Three-index inequalities that P, Q and G leave violated

Example 1: the radical CN (SMILES [C]#N), in cc-pVDZ

The radical CN (SMILES [C]#N). Its nuclei are fixed at these points, in Å:
C 0 0 −0.612
N 0 0 0.524
We keep 9 electrons in 26 localized ROHF/cc-pVDZ orbitals of the doublet, and freeze 4 core electrons. Filled in Hartree–Fock: 1 = σ(C–N), 2 = πx(C–N), 3 = πy(C–N), 4 = sp(N). Half filled: 5 = sp(C). Empty: 6 = σ*(C–N), 7 = πx*(C–N), 8 = πy*(C–N). Outer (empty, and beyond the valence shells): 9–17 = s, px, py, pz, dxy, dyz, dz², dxz, dx²−y² on C; 18–26 = s, px, py, pz, dxy, dyz, dz², dxz, dx²−y² on N.

H is the Hamiltonian in these orbitals, defined by its integrals rounded to doubles, and E₀ is its lowest doublet energy, in this finite basis and not the continuum. Energies are in millihartree, measured from the Hartree–Fock energy, rounded to −92.19871 hartree. Hartree–Fock means the solution that our iterations reach, which need not be the lowest. Bounds are proved, rounding errors included, and other numbers are only computed. The bounds are rounded outwards, and the windows between them come from the printed numbers. A solve can stop short of its optimum, usually by under 0.1 millihartree, so two solves of the same program can differ slightly.

A lower bound L comes from a semidefinite program that writes H − L as a sum of squares, plus terms that vanish at this electron number and spin. The P, Q and G conditions supply the squares O†O in which O is a sum of terms a_p a_q (P), of terms a†_p a†_q (Q), or of terms a†_p a_q and a constant (G). The T2′ condition supplies (C + u)†(C + u) + (C + v)(C + v)†, whose three-body parts cancel. Here C is a sum of cubic terms a†_p a_q a_r, and u and v are sums of single annihilators. The T1 condition supplies C†C + CC† with C a sum of terms a_p a_q a_r. We take the state with S_z = S, and call cubic terms doublet or quartet as they change S_z by ½ or 3/2. The quartet part of T2′ has no u or v, so it is plain T2. The dual program minimizes the energy over one- and two-electron density matrices that give the vanishing terms a zero mean and no allowed square a negative one. No real state need have these relaxed density matrices. A square's mean is a quadratic form in its coefficients, so each condition says that this form's matrix has no negative eigenvalue. To write it, we normal-order the terms with respect to Hartree–Fock, and count distinct products of spin-orbital operators as orthonormal.

An upper bound comes from a trial state, for which we try two or more choices of orbitals and starting point, suggested by a rough solve with the whole T2′ doublet, and keep the most promising. Apart from the bound, we compute the state's second-order perturbation correction, from a random sample of its terms if there are too many to sum.

A selected-CI trial state of about 500,000 determinants in natural orbitals gives E₀ ≤ −287.3, and second-order perturbation theory would lower its energy by 0.76. P, Q and G give E₀ ≥ −351.4, so the window between the bounds is 64.1 wide.

We show by hand that no state has the relaxed density matrices of P, Q and G. Any C that is cubic in creators and annihilators has {C†, C} = C†C + CC† ≥ 0, and this anticommutator is at most a two-electron operator. To find short C that violate it, we take the terms that weigh most in the lowest eigenvectors of the T1 and T2 matrices, up to 900 for each spin and symmetry, and run a beam search over sums of up to four of them. Here are a few, picked for both violation and variety, with their coefficients rounded to integers. Spin orbitals are written as an orbital's number and a spin, n is a†a, and means are in thousandths. Everything is real, so ⟨{B†, A}⟩ = ⟨{A†, B}⟩.

Inequality 1 is of type T1, on 3 = πy(C–N) and 8 = πy*(C–N).
Let C = a8↑ a3↑ a3↓.
{C†, C} = 1 − n3↑ − n8↑ − n3↓ + n3↑ n8↑ + n3↑ n3↓ + n3↓ n8↑
operator | trial state | relaxed
n3↑ | 953.7 | 945.0
n8↑ | 46.8 | 60.8
n3↓ | 953.3 | 908.8
n3↑ n8↑ | 12.3 | 13.0
n3↑ n3↓ | 925.5 | 878.6
n3↓ n8↑ | 24.2 | 18.3
At the relaxed density matrices:
⟨{C†, C}⟩ = 1000 − 945.0 − 60.8 − 908.8 + 13.0 + 878.6 + 18.3 = −4.7
That is negative, where the trial state gives 8.2. Imposing T1 on this triple of orbitals, with every choice of spins, raises the lower bound by 0.03.

Inequality 2 is of type T2, on 2 = πx(C–N), 3 = πy(C–N), 4 = sp(N) and 5 = sp(C).
Let A = a†5↑ a3↓ a2↓ and B = a†4↑ a3↓ a2↓.
{A†, A} = n5↑ − n2↓ n5↑ − n3↓ n5↑ + n2↓ n3↓
{B†, B} = n4↑ − n2↓ n4↑ − n3↓ n4↑ + n2↓ n3↓
{A†, B} = a†4↑ a5↑ − n2↓ a†4↑ a5↑ − n3↓ a†4↑ a5↑
operator | trial state | relaxed
n5↑ | 976.9 | 963.4
n2↓ n5↑ | 937.0 | 893.0
n3↓ n5↑ | 937.0 | 893.0
n2↓ n3↓ | 912.2 | 821.5
a†4↑ a5↑ | 4.7 | 7.7
n2↓ a†4↑ a5↑ | 2.7 | 0.0
n3↓ a†4↑ a5↑ | 2.7 | 0.0
n4↑ | 980.2 | 968.6
n2↓ n4↑ | 937.7 | 893.9
n3↓ n4↑ | 937.7 | 893.9
At the relaxed density matrices:
⟨{A†, A}⟩ = 963.4 − 893.0 − 893.0 + 821.5 = −1.1
⟨{B†, B}⟩ = 968.6 − 893.9 − 893.9 + 821.5 = 2.3
⟨{A†, B}⟩ = 7.7 + 0.0 + 0.0 = 7.7
Take C = A − B. Then ⟨{C†, C}⟩ = −1.1 + 2.3 − 2·7.7 = −14.2.
That is negative, where the trial state gives 33.5. Imposing T2′ on these triples of orbitals, with every choice of spins and any u and v, raises the lower bound by 0.05.

Inequality 3 is of type T2, on 2 = πx(C–N), 7 = πx*(C–N) and 8 = πy*(C–N).
Let A = a†8↓ a7↓ a2↓, B = a†8↑ a2↑ a7↓ and D = a†8↑ a2↑ a2↓.
{A†, A} = n8↓ + n2↓ n7↓ − n2↓ n8↓ − n7↓ n8↓
{B†, B} = n8↑ − n2↑ n8↑ + n2↑ n7↓ − n7↓ n8↑
{D†, D} = n8↑ − n2↑ n8↑ + n2↑ n2↓ − n2↓ n8↑
{A†, B} = −a†8↑ a†2↓ a8↓ a2↑
{A†, D} = a†8↑ a†7↓ a8↓ a2↑
{B†, D} = n2↑ a†7↓ a2↓ − n8↑ a†7↓ a2↓
operator | trial state | relaxed
n8↓ | 36.66 | 46.52
n2↓ n7↓ | 7.01 | 5.67
n2↓ n8↓ | 30.97 | 37.23
n7↓ n8↓ | 3.95 | 14.38
a†8↑ a†2↓ a8↓ a2↑ | −2.61 | −5.41
a†8↑ a†7↓ a8↓ a2↑ | 1.10 | 1.62
n8↑ | 46.83 | 60.75
n2↑ n8↑ | 40.99 | 53.85
n2↑ n7↓ | 19.36 | 19.32
n7↓ n8↑ | 8.27 | 18.99
n2↑ a†7↓ a2↓ | −42.08 | −51.32
n8↑ a†7↓ a2↓ | −3.16 | −2.73
n2↑ n2↓ | 925.51 | 878.57
n2↓ n8↑ | 38.15 | 45.66
At the relaxed density matrices:
⟨{A†, A}⟩ = 46.52 + 5.67 − 37.23 − 14.38 = 0.58
⟨{B†, B}⟩ = 60.75 − 53.85 + 19.32 − 18.99 = 7.23
⟨{D†, D}⟩ = 60.75 − 53.85 + 878.57 − 45.66 = 839.81
⟨{A†, B}⟩ = 5.41
⟨{A†, D}⟩ = 1.62
⟨{B†, D}⟩ = −51.32 + 2.73 = −48.59
Take C = 15A − 11B − D. Then ⟨{C†, C}⟩ = 225·0.58 + 121·7.23 + 839.81 − 330·5.41 − 30·1.62 − 22·48.59 = −1057.74.
That is negative, where the trial state gives 3159.94. Imposing T2′ on these triples of orbitals, with every choice of spins and any u and v, raises the lower bound by 0.03.

Inequality 4 is of type T1, on 2 = πx(C–N), 3 = πy(C–N), 4 = sp(N), 7 = πx*(C–N) and 8 = πy*(C–N).
Let A = a7↑ a2↑ a2↓, B = a7↑ a4↑ a4↓ and D = a8↑ a2↑ a3↓.
{A†, A} = 1 − n2↑ − n7↑ − n2↓ + n2↑ n7↑ + n2↑ n2↓ + n2↓ n7↑
{B†, B} = 1 − n4↑ − n7↑ − n4↓ + n4↑ n7↑ + n4↑ n4↓ + n4↓ n7↑
{D†, D} = 1 − n2↑ − n8↑ − n3↓ + n2↑ n8↑ + n2↑ n3↓ + n3↓ n8↑
{A†, B} = a†2↑ a†2↓ a4↓ a4↑
{A†, D} = a†7↑ a†2↓ a3↓ a8↑
{B†, D} = 0
operator | trial state | relaxed
n2↑ | 953.7 | 945.0
n7↑ | 46.8 | 60.8
n2↓ | 953.3 | 908.8
n2↑ n7↑ | 12.3 | 13.0
n2↑ n2↓ | 925.5 | 878.6
n2↓ n7↑ | 24.2 | 18.3
a†2↑ a†2↓ a4↓ a4↑ | 6.6 | 10.4
a†7↑ a†2↓ a3↓ a8↑ | −2.3 | −6.7
n4↑ | 980.2 | 968.6
n4↓ | 917.8 | 884.8
n4↑ n7↑ | 41.1 | 44.6
n4↑ n4↓ | 908.1 | 875.0
n4↓ n7↑ | 34.3 | 30.8
n8↑ | 46.8 | 60.8
n3↓ | 953.3 | 908.8
n2↑ n8↑ | 41.0 | 53.9
n2↑ n3↓ | 917.1 | 867.2
n3↓ n8↑ | 24.2 | 18.3
At the relaxed density matrices:
⟨{A†, A}⟩ = 1000 − 945.0 − 60.8 − 908.8 + 13.0 + 878.6 + 18.3 = −4.7
⟨{B†, B}⟩ = 1000 − 968.6 − 60.8 − 884.8 + 44.6 + 875.0 + 30.8 = 36.2
⟨{D†, D}⟩ = 1000 − 945.0 − 60.8 − 908.8 + 53.9 + 867.2 + 18.3 = 24.8
⟨{A†, B}⟩ = 10.4
⟨{A†, D}⟩ = −6.7
Take C = 3A − B + D. Then ⟨{C†, C}⟩ = −9·4.7 + 36.2 + 24.8 − 6·10.4 − 6·6.7 = −83.9.
That is negative, where the trial state gives 87.6. Imposing T1 on these triples of orbitals, with every choice of spins, raises the lower bound by 0.11.

Inequality 5 is of type T2, on 3 = πy(C–N), 4 = sp(N), 5 = sp(C), 7 = πx*(C–N) and 8 = πy*(C–N).
Let A = a†8↑ a8↓ a5↓, B = a†7↑ a7↓ a5↓ and D = a†3↑ a8↓ a4↓.
{A†, A} = n8↑ − n5↓ n8↑ − n8↑ n8↓ + n5↓ n8↓
{B†, B} = n7↑ − n5↓ n7↑ − n7↑ n7↓ + n5↓ n7↓
{D†, D} = n3↑ − n3↑ n4↓ − n3↑ n8↓ + n4↓ n8↓
{A†, B} = −a†7↑ a†8↓ a7↓ a8↑
{A†, D} = −a†3↑ a†5↓ a4↓ a8↑
{B†, D} = 0
operator | trial state | relaxed
n8↑ | 46.83 | 60.75
n5↓ n8↑ | 14.79 | 29.23
n8↑ n8↓ | 18.45 | 31.69
n5↓ n8↓ | 4.53 | 5.35
a†7↑ a†8↓ a7↓ a8↑ | 4.09 | 5.10
a†3↑ a†5↓ a4↓ a8↑ | −20.01 | −23.56
n7↑ | 46.83 | 60.75
n5↓ n7↑ | 14.79 | 29.23
n7↑ n7↓ | 18.45 | 31.69
n5↓ n7↓ | 4.53 | 5.35
n3↑ | 953.75 | 944.97
n3↑ n4↓ | 883.02 | 856.31
n3↑ n8↓ | 19.36 | 19.32
n4↓ n8↓ | 27.28 | 26.86
At the relaxed density matrices:
⟨{A†, A}⟩ = 60.75 − 29.23 − 31.69 + 5.35 = 5.18
⟨{B†, B}⟩ = 60.75 − 29.23 − 31.69 + 5.35 = 5.18
⟨{D†, D}⟩ = 944.97 − 856.31 − 19.32 + 26.86 = 96.20
⟨{A†, B}⟩ = −5.10
⟨{A†, D}⟩ = 23.56
Take C = 4A + 2B − D. Then ⟨{C†, C}⟩ = 16·5.18 + 4·5.18 + 96.20 − 16·5.10 − 8·23.56 = −70.28.
That is negative, where the trial state gives 215.53. Imposing T2′ on these triples of orbitals, with every choice of spins and any u and v, raises the lower bound by 0.02.

Now we try longer operators. For each condition below we find the lowest eigenvector of its whole matrix at the relaxed density matrices of P, Q and G. We rank its cubic terms by their squared coefficient times their diagonal element's height above that eigenvalue. We take the highest, with every choice of spins on the same orbitals, and impose the condition on those alone, with any u and v for T2′. The eigenvalues are those of that smaller matrix, in thousandths. A negative eigenvalue is a violation, and any above −0.05 is shown as 0.

T2′ doublet:
cubic terms | lowest eigenvalue | fifth | E₀ ≥ | gain
52 | −7.7 | 0 | −351.3 | 0.1
136 | −18.9 | −5.2 | −350.5 | 0.9
360 | −28.0 | −10.1 | −348.3 | 3.1
964 | −35.1 | −14.9 | −342.4 | 9.0
3238 | −37.8 | −19.4 | −330.9 | 20.5
8388 | −38.4 | −21.5 | −312.0 | 39.4
52052 (all) | −38.4 | −28.4 | −290.8 | 60.6

Example 2: the radical CH₂BeN (SMILES [BeH][C]=N) with its Be–H4 bond stretched to 3.15 Å, in 6-31G

The definitions and methods carry over from above, with every symbol now referring to this example.

The radical CH₂BeN (SMILES [BeH][C]=N), with its Be–H4 bond stretched from 1.28 to 3.15 Å. Its nuclei are fixed at these points, in Å:
Be 0.002 −1.588 0
C −0.024 0.051 0
N 0.125 1.26 0
H4 −0.12 −4.735 0
H5 −0.616 1.962 0
We keep 13 electrons in 28 localized ROHF/6-31G orbitals of the doublet, and freeze 6 core electrons. Filled in Hartree–Fock: 1 = σ(Be–C), 2 = σ(Be–H4), 3 = σ(C–N), 4 = sp(C) − sp(N), 5 = πz(C–N), 6 = σ(N–H5). Half filled: 7 = p(Be) + p(C) − sp(N). Empty: 8 = pz(Be), 9 = π*(Be–C), 10 = σ*(Be–C), 11 = σ*(Be–H4), 12 = πz*(C–N), 13 = σ*(C–N), 14 = σ*(N–H5). Outer (empty, and beyond the valence shells): 15–18 = s, px, py, pz on Be; 19–22 = s, px, py, pz on C; 23–26 = s, px, py, pz on N; 27 = s on H4; 28 = s on H5.

Energies are in millihartree, measured from the Hartree–Fock energy, rounded to −107.81343 hartree.

A selected-CI trial state of about 1 million determinants in natural orbitals gives E₀ ≤ −304.5, and second-order perturbation theory would lower its energy by 3.2. P, Q and G give E₀ ≥ −388.5, so the window between the bounds is 84.0 wide.

Inequality 1 is of type T1, on 5 = πz(C–N), 8 = pz(Be) and 12 = πz*(C–N).
Let C = a12↑ a8↑ a5↑.
{C†, C} = 1 − n5↑ − n8↑ − n12↑ + n5↑ n8↑ + n5↑ n12↑ + n8↑ n12↑
operator | trial state | relaxed
n5↑ | 955.0 | 949.3
n8↑ | 4.5 | 48.7
n12↑ | 41.7 | 91.4
n5↑ n8↑ | 2.1 | 34.0
n5↑ n12↑ | 6.0 | 45.4
n8↑ n12↑ | 0.2 | 4.2
At the relaxed density matrices:
⟨{C†, C}⟩ = 1000 − 949.3 − 48.7 − 91.4 + 34.0 + 45.4 + 4.2 = −5.8
That is negative, where the trial state gives 7.1. Imposing T1 on this triple of orbitals, with every choice of spins, raises the lower bound by 0.08.

Inequality 2 is of type T1, on 5 = πz(C–N), 7 = p(Be) + p(C) − sp(N) and 12 = πz*(C–N).
Let C = a12↓ a5↓ a7↑.
{C†, C} = 1 − n7↑ − n5↓ − n12↓ + n5↓ n7↑ + n7↑ n12↓ + n5↓ n12↓
operator | trial state | relaxed
n7↑ | 931.6 | 656.8
n5↓ | 957.3 | 950.3
n12↓ | 37.0 | 70.9
n5↓ n7↑ | 893.6 | 624.8
n7↑ n12↓ | 34.3 | 22.6
n5↓ n12↓ | 4.7 | 26.4
At the relaxed density matrices:
⟨{C†, C}⟩ = 1000 − 656.8 − 950.3 − 70.9 + 624.8 + 22.6 + 26.4 = −4.2
That is negative, where the trial state gives 6.7. Imposing T1 on this triple of orbitals, with every choice of spins, raises the lower bound by 0.02.

Inequality 3 is of type T2, on 2 = σ(Be–H4), 5 = πz(C–N), 8 = pz(Be) and 12 = πz*(C–N).
Let A = a†2↑ a12↓ a5↓ and B = a†2↑ a8↓ a5↓.
{A†, A} = n2↑ − n2↑ n5↓ − n2↑ n12↓ + n5↓ n12↓
{B†, B} = n2↑ − n2↑ n5↓ − n2↑ n8↓ + n5↓ n8↓
{A†, B} = −n2↑ a†12↓ a8↓ + n5↓ a†12↓ a8↓
operator | trial state | relaxed
n2↑ | 720.4 | 749.9
n2↑ n5↓ | 689.6 | 721.0
n2↑ n12↓ | 26.7 | 57.3
n5↓ n12↓ | 4.7 | 26.4
n2↑ a†12↓ a8↓ | 4.5 | 25.4
n5↓ a†12↓ a8↓ | 1.2 | 15.8
n2↑ n8↓ | 2.4 | 20.6
n5↓ n8↓ | 1.8 | 15.0
At the relaxed density matrices:
⟨{A†, A}⟩ = 749.9 − 721.0 − 57.3 + 26.4 = −2.0
⟨{B†, B}⟩ = 749.9 − 721.0 − 20.6 + 15.0 = 23.3
⟨{A†, B}⟩ = −25.4 + 15.8 = −9.6
Take C = 2A + B. Then ⟨{C†, C}⟩ = −4·2.0 + 23.3 − 4·9.6 = −23.1.
That is negative, where the trial state gives 52.2. Imposing T2′ on these triples of orbitals, with every choice of spins and any u and v, raises the lower bound by less than 0.01.

Inequality 4 is of type T1, on 4 = sp(C) − sp(N), 6 = σ(N–H5), 7 = p(Be) + p(C) − sp(N) and 9 = π*(Be–C).
Let A = a9↑ a7↑ a4↑ and B = a9↑ a7↑ a6↑.
{A†, A} = 1 − n4↑ − n7↑ − n9↑ + n4↑ n7↑ + n4↑ n9↑ + n7↑ n9↑
{B†, B} = 1 − n6↑ − n7↑ − n9↑ + n6↑ n7↑ + n6↑ n9↑ + n7↑ n9↑
{A†, B} = −a†4↑ a6↑ + n7↑ a†4↑ a6↑ + n9↑ a†4↑ a6↑
operator | trial state | relaxed
n4↑ | 983.0 | 965.0
n7↑ | 931.6 | 656.8
n9↑ | 26.4 | 38.3
n4↑ n7↑ | 915.8 | 628.4
n4↑ n9↑ | 20.7 | 23.1
n7↑ n9↑ | 8.9 | 3.9
a†4↑ a6↑ | −1.8 | −5.7
n7↑ a†4↑ a6↑ | −1.8 | −7.3
n9↑ a†4↑ a6↑ | −2.1 | −4.6
n6↑ | 985.5 | 979.4
n6↑ n7↑ | 918.3 | 643.3
n6↑ n9↑ | 24.4 | 30.6
At the relaxed density matrices:
⟨{A†, A}⟩ = 1000 − 965.0 − 656.8 − 38.3 + 628.4 + 23.1 + 3.9 = −4.7
⟨{B†, B}⟩ = 1000 − 979.4 − 656.8 − 38.3 + 643.3 + 30.6 + 3.9 = 3.3
⟨{A†, B}⟩ = 5.7 − 7.3 − 4.6 = −6.2
Take C = A + B. Then ⟨{C†, C}⟩ = −4.7 + 3.3 − 2·6.2 = −13.8.
That is negative, where the trial state gives 8.3. Imposing T1 on these triples of orbitals, with every choice of spins, raises the lower bound by 0.06.

Inequality 5 is of type T2, on 5 = πz(C–N), 10 = σ*(Be–C), 11 = σ*(Be–H4) and 12 = πz*(C–N).
Let A = a†11↑ a12↓ a5↓ and B = a†10↑ a12↓ a5↓.
{A†, A} = n11↑ − n5↓ n11↑ − n11↑ n12↓ + n5↓ n12↓
{B†, B} = n10↑ − n5↓ n10↑ − n10↑ n12↓ + n5↓ n12↓
{A†, B} = a†10↑ a11↑ − n5↓ a†10↑ a11↑ − n12↓ a†10↑ a11↑
operator | trial state | relaxed
n11↑ | 302.2 | 441.4
n5↓ n11↑ | 289.5 | 419.4
n11↑ n12↓ | 11.2 | 49.1
n5↓ n12↓ | 4.7 | 26.4
a†10↑ a11↑ | 46.7 | 82.2
n5↓ a†10↑ a11↑ | 44.6 | 79.5
n12↓ a†10↑ a11↑ | 1.8 | 10.5
n10↑ | 17.4 | 33.4
n5↓ n10↑ | 15.8 | 27.9
n10↑ n12↓ | 1.4 | 7.3
At the relaxed density matrices:
⟨{A†, A}⟩ = 441.4 − 419.4 − 49.1 + 26.4 = −0.7
⟨{B†, B}⟩ = 33.4 − 27.9 − 7.3 + 26.4 = 24.6
⟨{A†, B}⟩ = 82.2 − 79.5 − 10.5 = −7.8
Take C = 3A + B. Then ⟨{C†, C}⟩ = −9·0.7 + 24.6 − 6·7.8 = −28.5.
That is negative, where the trial state gives 62.5. Imposing T2′ on these triples of orbitals, with every choice of spins and any u and v, raises the lower bound by less than 0.01.

Inequality 6 is of type T1, on 5 = πz(C–N), 8 = pz(Be) and 12 = πz*(C–N).
Let A = a12↑ a8↑ a5↓, B = a8↑ a5↑ a12↓ and D = a12↑ a5↑ a8↓.
{A†, A} = 1 − n8↑ − n12↑ − n5↓ + n8↑ n12↑ + n5↓ n8↑ + n5↓ n12↑
{B†, B} = 1 − n5↑ − n8↑ − n12↓ + n5↑ n8↑ + n5↑ n12↓ + n8↑ n12↓
{D†, D} = 1 − n5↑ − n12↑ − n8↓ + n5↑ n12↑ + n5↑ n8↓ + n8↓ n12↑
{A†, B} = −a†12↑ a†5↓ a12↓ a5↑
{A†, D} = a†8↑ a†5↓ a8↓ a5↑
{B†, D} = a†8↑ a†12↓ a8↓ a12↑
operator | trial state | relaxed
n8↑ | 4.5 | 48.7
n12↑ | 41.7 | 91.4
n5↓ | 957.3 | 950.3
n8↑ n12↑ | 0.2 | 4.2
n5↓ n8↑ | 3.4 | 37.7
n5↓ n12↑ | 17.3 | 56.8
a†12↑ a†5↓ a12↓ a5↑ | 10.2 | 11.6
a†8↑ a†5↓ a8↓ a5↑ | 1.2 | 3.7
n5↑ | 955.0 | 949.3
n12↓ | 37.0 | 70.9
n5↑ n8↑ | 2.1 | 34.0
n5↑ n12↓ | 13.9 | 38.4
n8↑ n12↓ | 1.1 | 10.2
a†8↑ a†12↓ a8↓ a12↑ | 0.9 | 5.5
n8↓ | 4.0 | 26.9
n5↑ n12↑ | 6.0 | 45.4
n5↑ n8↓ | 3.0 | 19.7
n8↓ n12↑ | 1.0 | 8.1
At the relaxed density matrices:
⟨{A†, A}⟩ = 1000 − 48.7 − 91.4 − 950.3 + 4.2 + 37.7 + 56.8 = 8.3
⟨{B†, B}⟩ = 1000 − 949.3 − 48.7 − 70.9 + 34.0 + 38.4 + 10.2 = 13.7
⟨{D†, D}⟩ = 1000 − 949.3 − 91.4 − 26.9 + 45.4 + 19.7 + 8.1 = 5.6
⟨{A†, B}⟩ = −11.6
⟨{A†, D}⟩ = 3.7
⟨{B†, D}⟩ = 5.5
Take C = A + B − D. Then ⟨{C†, C}⟩ = 8.3 + 13.7 + 5.6 − 2·11.6 − 2·3.7 − 2·5.5 = −14.0.
That is negative, where the trial state gives 22.7. Imposing T1 on these triples of orbitals, with every choice of spins, raises the lower bound by 0.08.

Inequality 7 is of type T2, on 1 = σ(Be–C), 5 = πz(C–N), 8 = pz(Be), 10 = σ*(Be–C) and 12 = πz*(C–N).
Let A = a†1↓ a12↓ a5↓, B = a†10↓ a12↓ a8↓, D = a†1↓ a8↓ a5↓ and F = a†12↑ a1↑ a5↓.
{A†, A} = n1↓ − n1↓ n5↓ − n1↓ n12↓ + n5↓ n12↓
{B†, B} = n10↓ − n8↓ n10↓ + n8↓ n12↓ − n10↓ n12↓
{D†, D} = n1↓ − n1↓ n5↓ − n1↓ n8↓ + n5↓ n8↓
{F†, F} = n12↑ − n1↑ n12↑ + n1↑ n5↓ − n5↓ n12↑
{A†, B} = a†5↓ a†10↓ a8↓ a1↓
{A†, D} = −n1↓ a†12↓ a8↓ + n5↓ a†12↓ a8↓
{A†, F} = a†12↑ a†12↓ a1↓ a1↑
{B†, D} = −a†1↓ a†12↓ a10↓ a5↓
{B†, F} = 0
{D†, F} = a†12↑ a†8↓ a1↓ a1↑
operator | trial state | relaxed
n1↓ | 979.17 | 964.40
n1↓ n5↓ | 938.02 | 931.62
n1↓ n12↓ | 33.34 | 51.55
n5↓ n12↓ | 4.75 | 26.38
a†5↓ a†10↓ a8↓ a1↓ | −1.39 | −4.60
n1↓ a†12↓ a8↓ | 5.40 | 18.83
n5↓ a†12↓ a8↓ | 1.16 | 15.76
a†12↑ a†12↓ a1↓ a1↑ | −34.81 | −74.62
n10↓ | 11.49 | 20.89
n8↓ n10↓ | 0.09 | 2.59
n8↓ n12↓ | 0.15 | 3.56
n10↓ n12↓ | 0.50 | 5.97
a†1↓ a†12↓ a10↓ a5↓ | 5.69 | 8.69
n1↓ n8↓ | 2.58 | 17.21
n5↓ n8↓ | 1.83 | 15.03
a†12↑ a†8↓ a1↓ a1↑ | −10.01 | −21.52
n12↑ | 41.74 | 91.36
n1↑ n12↑ | 38.19 | 70.70
n1↑ n5↓ | 943.76 | 935.22
n5↓ n12↑ | 17.29 | 56.81
At the relaxed density matrices:
⟨{A†, A}⟩ = 964.40 − 931.62 − 51.55 + 26.38 = 7.61
⟨{B†, B}⟩ = 20.89 − 2.59 + 3.56 − 5.97 = 15.89
⟨{D†, D}⟩ = 964.40 − 931.62 − 17.21 + 15.03 = 30.60
⟨{F†, F}⟩ = 91.36 − 70.70 + 935.22 − 56.81 = 899.07
⟨{A†, B}⟩ = −4.60
⟨{A†, D}⟩ = −18.83 + 15.76 = −3.07
⟨{A†, F}⟩ = −74.62
⟨{B†, D}⟩ = −8.69
⟨{D†, F}⟩ = −21.52
Take C = 10A + 4B + 3D + F. Then ⟨{C†, C}⟩ = 100·7.61 + 16·15.89 + 9·30.60 + 899.07 − 80·4.60 − 60·3.07 − 20·74.62 − 24·8.69 − 6·21.52 = −192.57.
That is negative, where the trial state gives 1468.00. Imposing T2′ on these triples of orbitals, with every choice of spins and any u and v, raises the lower bound by 0.01.

Now we try longer operators.

T1 quartet:
cubic terms | lowest eigenvalue | fifth | E₀ ≥ | gain
20 | −9.5 | 0 | −388.5 | 0.0
60 | −11.3 | −0.4 | −388.4 | 0.1
200 | −12.7 | −3.7 | −388.3 | 0.2
600 | −13.3 | −5.5 | −387.9 | 0.6
6552 (all) | −13.5 | −8.6 | −385.6 | 2.9

T2 quartet:
cubic terms | lowest eigenvalue | fifth | E₀ ≥ | gain
20 | −6.4 | 0 | −388.5 | 0.0
60 | −13.1 | 0 | −388.5 | 0.0
200 | −19.2 | −1.8 | −388.3 | 0.2
600 | −21.5 | −4.6 | −387.9 | 0.6
2000 | −22.6 | −9.7 | −385.5 | 3.0
6000 | −22.9 | −13.4 | −377.7 | 10.8
21168 (all) | −22.9 | −14.8 | −367.7 | 20.8

T2′ doublet:
cubic terms | lowest eigenvalue | fifth | E₀ ≥ | gain
42 | 0 | 0 | −388.5 | 0.0
120 | −26.9 | 0 | −386.6 | 1.9
370 | −44.9 | −1.7 | −383.0 | 5.5
1064 | −56.8 | −11.9 | −378.2 | 10.3
3476 | −64.6 | −25.7 | −365.6 | 22.9
9504 | −67.6 | −40.3 | −344.6 | 43.9
65072 (all) | −68.4 | −52.8 | −311.3 | 77.2